Interstitial ordering on the sodalite net, with a hard core, V₂, V₃, V₄ and V₅

The infinite sodalite net has sites (2,1,0), (1,2,0), (2,0,1), (0,2,1), (1,0,2), (0,1,2), repeated with periods (2,2,2), (2,−2,2) and (−2,2,2), with metric R² = x² + y² + z². Each site has an occupation n = 0 or 1, and H = Σ V nᵢnⱼ, counting each pair once, with couplings labelled by symmetry class. No two particles may form a pair of class 1. The particles model guest atoms in the tetrahedral holes of a bcc metal, ignoring any lower symmetry of the host.

class | R² | example | pairs per site
1 | 2 | (2,1,0) to (1,2,0) | 2
2 | 4 | (2,−1,0) to (2,1,0) | 1
3 | 6 | (1,2,0) to (2,0,1) | 4
4 | 8 | (2,1,0) to (0,1,2) | 2
5 | 10 | (−2,1,0) to (1,2,0) | 4

Bound the least energy per site E₀ at each filling θ from 0 to close packing, for (V₂, V₃, V₄, V₅) = (5, 2, −1, 2), (3, 1, 1, −1), (8, 7, 3, 5), (8, 1, 1, 2), (20, 7, 3, 9) and (5, 1, −2, 1).

With spatial averages θ = ⟨n⟩ and P = ⟨nᵢnⱼ⟩, the energy per site is E = V₂P₂ + 4V₃P₃ + 2V₄P₄ + 4V₅P₅. An inequality that holds in every state of a small cluster can be averaged over all the cluster's symmetry images. That makes it a linear constraint on these moments in any configuration, periodic or not. Below, a, b, c, … are the values on a cluster's sites, in order, and brackets give the classes of their pairs. Coexisting domains of two structures attain the chord between their points (θ, E). Kanamori's method proves a chord to be E₀ by writing E minus the chord as a sum of nonnegative terms.

For (5, 2, −1, 2), E = 5P₂ + 8P₃ − 2P₄ + 8P₅. A search of periodic cells suggests these structures, with moments (θ, P₂, P₃, P₄, P₅):
I: the empty lattice; (0, 0, 0, 0, 0); E = 0
II: particles only where z ≡ 1 mod 4 (12-site cell); (1/6, 0, 0, 1/6, 0); E = −1/3
III: particles only where y ≡ 1 mod 2 (6-site cell); (1/3, 1/3, 0, 1/3, 0); E = 1
IV: particles only at (1,2,0), (3,2,0), (2,0,1), (0,1,2), (0,3,2), (2,0,3), with periods (4,0,0), (0,4,0), (0,0,4) (12-site cell); (1/2, 1/2, 1/2, 0, 0); E = 13/2

On the right triangle a (2,1,0), b (2,0,1), c (0,2,1) [ab excluded; ac in class 3; bc in 4], the integer N = a+b−c has ⟨N⟩ = θ and ⟨N²⟩ = 3θ − 2P₃ − 2P₄, so N(N−1) ≥ 0 gives L₁ = θ − P₃ − P₄ ≥ 0.
Chord I–II is exact, as E + 2θ = 2L₁ + 5P₂ + 10P₃ + 8P₅ ≥ 0.
On the 6-site cluster a (2,0,−1), b (2,−1,0), c (2,1,0), d (1,2,0), e (3,2,0), f (2,0,1) [ab, ac, bf, cd, ce, cf excluded; af, bc, de in 2; ad, ae, df, ef in 3; bd, be in 5], N = a+b+c+d+e+f has ⟨N⟩ = 6θ and ⟨N²⟩ = 6θ + 6P₂ + 8P₃ + 4P₅, so (N−1)(N−2) ≥ 0 gives L₂ = 1 − 6θ + 3P₂ + 4P₃ + 2P₅ ≥ 0.
Chord II–III is exact, as E − (8θ − 5/3) = 2L₁ + (5/3)L₂ + (10/3)P₃ + (14/3)P₅ ≥ 0.
On (2,−1,0), (2,1,0), (1,2,0) [bc excluded; ab in 2; ac in 5], (b+c−a)(b+c−a−1) ≥ 0 gives L₃ = θ − P₂ − P₅ ≥ 0.
On the tetrahedron a (2,−1,0), b (2,1,0), c (1,2,0), d (2,0,1) [ad, bc, bd excluded; ab in 2; cd in 3; ac in 5], N = a+b+c+d has ⟨N⟩ = 4θ and ⟨N²⟩ = 4θ + 2P₂ + 2P₃ + 2P₅, so (N−1)(N−2) ≥ 0 gives L₄ = 1 − 4θ + P₂ + P₃ + P₅ ≥ 0.
Chord III–IV is exact, as E − (33θ − 10) = 2L₁ + 5L₃ + 10L₄ + 3P₅ ≥ 0.
Also 1/2 − θ = (1/2)L₁ + (1/2)L₃ + (1/2)L₄ + (1/2)P₄, so IV is close-packed.

So at chemical potential μ the ground state has θ = 1/6 for −2 < μ < 8 and θ = 1/3 for 8 < μ < 33. A linear program at fixed θ also bounds E₀, starting from the range that the one-site moment leaves each term alone (Fréchet's inequalities). The table gives its bound at the θ of II, III and IV as larger clusters are admitted, and the worst gap there, relative to |E| = 13/2 of IV.

θ | 1/6 | 1/3 | 1/2 | gap
each term alone (Fréchet) | −1/3 | −2/3 | −1 | 115%
plus L on ≤ 3 sites | −1/3 | −2/3 | −1 | 115%
plus L on ≤ 4 sites | −1/3 | 1 | 13/2 | 0
plus L on ≤ 6 sites | −1/3 | 1 | 13/2 | 0

For (3, 1, 1, −1), E = 3P₂ + 4P₃ + 2P₄ − 4P₅. The candidates are:
I: θ = 0, E = 0
V: particles only at (0,2,−1), (3,0,2), (0,1,2), with periods (2,2,2), (4,0,−4), (0,4,−4) (18-site cell); (1/6, 0, 0, 0, 1/12); E = −1/3
VI: particles only at (1,0,−2), (1,−2,0), (2,1,0), (0,2,1), (0,−1,2), (2,0,3), with periods (4,4,0), (4,0,4), (0,4,4) (24-site cell); (1/4, 0, 1/16, 1/24, 1/8); E = −1/6
VII: particles only where 3x + z ≡ 1, 7 mod 8 (12-site cell); (1/3, 1/6, 1/12, 1/6, 1/6); E = 1/2
IV: θ = 1/2, E = 7/2

On a (2,−1,0), b (2,1,0), c (1,2,0), d (3,2,0) [bc, bd excluded; ab, cd in 2; ac, ad in 5], N = b+c+d−a has ⟨N⟩ = 2θ and ⟨N²⟩ = 4θ − 4P₅, so N(N−1) ≥ 0 gives L₅ = θ − 2P₅ ≥ 0.
Chord I–V is exact, as E + 2θ = 2L₅ + 3P₂ + 4P₃ + 2P₄ ≥ 0.
On the regular hexagon a (2,1,0), b (1,2,0), c (2,0,1), d (0,2,1), e (1,0,2), f (0,1,2) [ab, ac, bd, ce, df, ef excluded; ad, ae, bc, bf, cf, de in 3; af, be, cd in 4], N = a+b+c+d+e+f has ⟨N⟩ = 6θ and ⟨N²⟩ = 6θ + 12P₃ + 6P₄, so (N−1)(N−2) ≥ 0 gives L₆ = 1 − 6θ + 6P₃ + 3P₄ ≥ 0.
Chord V–VI is exact, as E − (2θ − 2/3) = 2L₅ + (2/3)L₆ + 3P₂ ≥ 0.
On the square a (2,0,−1), b (2,−1,0), c (2,1,0), d (2,0,1) [ab, ac, bd, cd excluded; ad, bc in 2], N = a+b+c+d has ⟨N⟩ = 4θ and ⟨N²⟩ = 4θ + 4P₂, so (N−1)(N−2) ≥ 0 gives L₇ = 1 − 4θ + 2P₂ ≥ 0.
Chord VI–VII is exact, as E − (8θ − 13/6) = 2L₅ + (2/3)L₆ + (3/2)L₇ ≥ 0.
On a (2,1,0), b (1,2,0), c (2,0,1), d (0,2,1) [ab, ac, bd excluded; ad, bc in 3; cd in 4], N = a+b+c+d has ⟨N⟩ = 4θ and ⟨N²⟩ = 4θ + 4P₃ + 2P₄, so (N−1)(N−2) ≥ 0 gives L₈ = 1 − 4θ + 2P₃ + P₄ ≥ 0.
Chord VII–IV is exact, as E − (18θ − 11/2) = 4L₃ + (7/2)L₇ + 2L₈ ≥ 0.
So θ = 1/6 for −2 < μ < 2, θ = 1/4 for 2 < μ < 8 and θ = 1/3 for 8 < μ < 18. At θ = 1/2 the linear program's bound, with Fréchet's inequalities always kept, drops from 7/2 to 5/2 without L₃ and 7/4 without L₇. No other single L matters there.

For (8, 7, 3, 5), E = 8P₂ + 28P₃ + 6P₄ + 20P₅. The candidates are:
I: θ = 0, E = 0
VIII: particles only at (2,1,0), with periods (2,2,2), (2,−2,2), (−2,2,2) (6-site cell); (1/6, 0, 0, 0, 0); E = 0
III: θ = 1/3, E = 14/3
IV: θ = 1/2, E = 18

Chord I–VIII is exact, as E = 8P₂ + 28P₃ + 6P₄ + 20P₅ ≥ 0.
Chord VIII–III is exact, as E − (28θ − 14/3) = (8/3)L₂ + 2L₆ + (16/3)P₃ + (44/3)P₅ ≥ 0.
Chord III–IV is exact, as E − (80θ − 22) = 8L₁ + 8L₄ + 14L₈ + 12P₅ ≥ 0.
So θ = 1/6 for 0 < μ < 28 and θ = 1/3 for 28 < μ < 80.

For (8, 1, 1, 2), E = 8P₂ + 4P₃ + 2P₄ + 8P₅. The candidates are:
I: θ = 0, E = 0
VIII: θ = 1/6, E = 0
IX: particles only at (2,1,0), (1,0,2), (0,2,3), with periods (4,0,0), (0,4,0), (0,0,4) (12-site cell); (1/4, 0, 1/8, 0, 0); E = 1/2
X: particles only at (0,−1,−2), (0,3,−2), (−2,0,−1), (2,0,−1), (−1,−2,0), (3,−2,0), (−1,2,0), (1,2,0), (5,2,0), (2,0,1), (2,4,1), (0,−1,2), (0,1,2), (4,1,2), (0,5,2), (−2,0,3), (1,2,4), (2,0,5), with periods (4,4,4), (4,−4,4), (−4,4,4) (48-site cell); (3/8, 1/4, 1/4, 0, 0); E = 3
IV: θ = 1/2, E = 6

Chord I–VIII is exact, as E = 8P₂ + 4P₃ + 2P₄ + 8P₅ ≥ 0.
Chord VIII–IX is exact, as E − (6θ − 1) = L₂ + 5P₂ + 2P₄ + 6P₅ ≥ 0.
On a (2,0,−1), b (2,−1,0), c (2,1,0), d (1,2,0), e (3,2,0), f (2,0,1), add these lines, whose means follow the arrows:
  −2(a + d + e + f) − 3(b + c) → −14θ
  3bc + af + de → 5P₂
  ad + ae + df + ef → 4P₃
  2(bd + be) → 4P₅
Over 22 allowed states the least sum is −3, so L₉ = 3 − 14θ + 5P₂ + 4P₃ + 4P₅ ≥ 0.
Chord IX–X is exact, as E − (20θ − 9/2) = (3/2)L₇ + L₉ + 2P₄ + 4P₅ ≥ 0.
Chord X–IV is exact, as E − (24θ − 6) = 4L₇ + 2L₈ + 8P₅ ≥ 0.
So θ = 1/6 for 0 < μ < 6, θ = 1/4 for 6 < μ < 20 and θ = 3/8 for 20 < μ < 24.

For (20, 7, 3, 9), E = 20P₂ + 28P₃ + 6P₄ + 36P₅. The candidates are:
I: θ = 0, E = 0
VIII: θ = 1/6, E = 0
IX: θ = 1/4, E = 7/2
III: θ = 1/3, E = 26/3
X: θ = 3/8, E = 12
IV: θ = 1/2, E = 24

Chord I–VIII is exact, as E = 20P₂ + 28P₃ + 6P₄ + 36P₅ ≥ 0.
On a (2,0,−1), b (2,−1,0), c (2,1,0), d (1,2,0), e (2,0,1), f (1,0,2) [ab, ac, be, cd, ce, ef excluded; ae, bc in 2; ad, bf, cf, de in 3; df in 4; af, bd in 5], N = a+b+c+d+e+f has ⟨N⟩ = 6θ and ⟨N²⟩ = 6θ + 4P₂ + 8P₃ + 2P₄ + 4P₅, so (N−1)(N−2) ≥ 0 gives L₁₀ = 1 − 6θ + 2P₂ + 4P₃ + P₄ + 2P₅ ≥ 0.
Chord VIII–IX is exact, as E − (42θ − 7) = 6L₂ + L₁₀ + 5P₄ + 22P₅ ≥ 0.
On a (2,0,−1), b (2,−1,0), c (2,1,0), d (1,2,0), e (3,2,0), f (2,0,1), g (1,0,2), k (3,0,2), add:
  −2(d + e + g + k) − 3(a + b + c + f) → −20θ
  2(af + bc) + de + gk → 6P₂
  ad + ae + bg + bk + cg + ck + df + ef → 8P₃
  dg + ek → 2P₄
  2(ag + ak + bd + be) → 8P₅
Over 64 allowed states the least sum is −4, so L₁₁ = 2 − 10θ + 3P₂ + 4P₃ + P₄ + 4P₅ ≥ 0.
Chord IX–III is exact, as E − (62θ − 12) = L₂ + L₁₀ + 5L₁₁ + 12P₅ ≥ 0.
Chord III–X is exact, as E − (80θ − 18) = 6L₈ + 4L₉ + 20P₅ ≥ 0.
Chord X–IV is exact, as E − (96θ − 24) = 16L₄ + 2L₇ + 6L₈ + 20P₅ ≥ 0.
So θ = 1/6 for 0 < μ < 42, θ = 1/4 for 42 < μ < 62, θ = 1/3 for 62 < μ < 80 and θ = 3/8 for 80 < μ < 96.

For (5, 1, −2, 1), E = 5P₂ + 4P₃ − 4P₄ + 4P₅. The candidates are:
I: θ = 0, E = 0
II: θ = 1/6, E = −2/3
III: θ = 1/3, E = 1/3
XI: particles only at (0,1,−2), (0,3,−2), (2,0,−1), (−2,1,0), (1,2,0), (3,2,0), (−2,3,0), (2,0,1), (0,1,2), (0,3,2), with periods (0,4,0), (4,0,4), (4,0,−4) (24-site cell); (5/12, 1/3, 1/4, 1/6, 1/12); E = 7/3
IV: θ = 1/2, E = 9/2

Chord I–II is exact, as E + 4θ = 4L₁ + 5P₂ + 8P₃ + 4P₅ ≥ 0.
Chord II–III is exact, as E − (6θ − 5/3) = 4L₁ + (5/3)L₂ + (4/3)P₃ + (2/3)P₅ ≥ 0.
On a cluster of 12 sites, optimized weights (not listed), checked on all 259 allowed states, give L₁₂ = 19θ − 3P₂ − 14P₃ − 16P₄ − 9P₅ ≥ 0.
Chord III–XI is exact, as E − (24θ − 23/3) = (4/3)L₁ + (13/6)L₃ + (23/3)L₄ + (1/6)L₁₂ ≥ 0.
Chord XI–IV is exact, as E − (26θ − 17/2) = 4L₁ + 4L₃ + 8L₄ + (1/2)L₇ ≥ 0.
So θ = 1/6 for −4 < μ < 6, θ = 1/3 for 6 < μ < 24 and θ = 5/12 for 24 < μ < 26. At θ = 1/2 the linear program's bound drops from 9/2 to 17/4 without L₁ and 13/3 without L₇. No other single L matters there.

The searches whose results were kept took 0.5 s, with candidate clusters and inequalities already listed.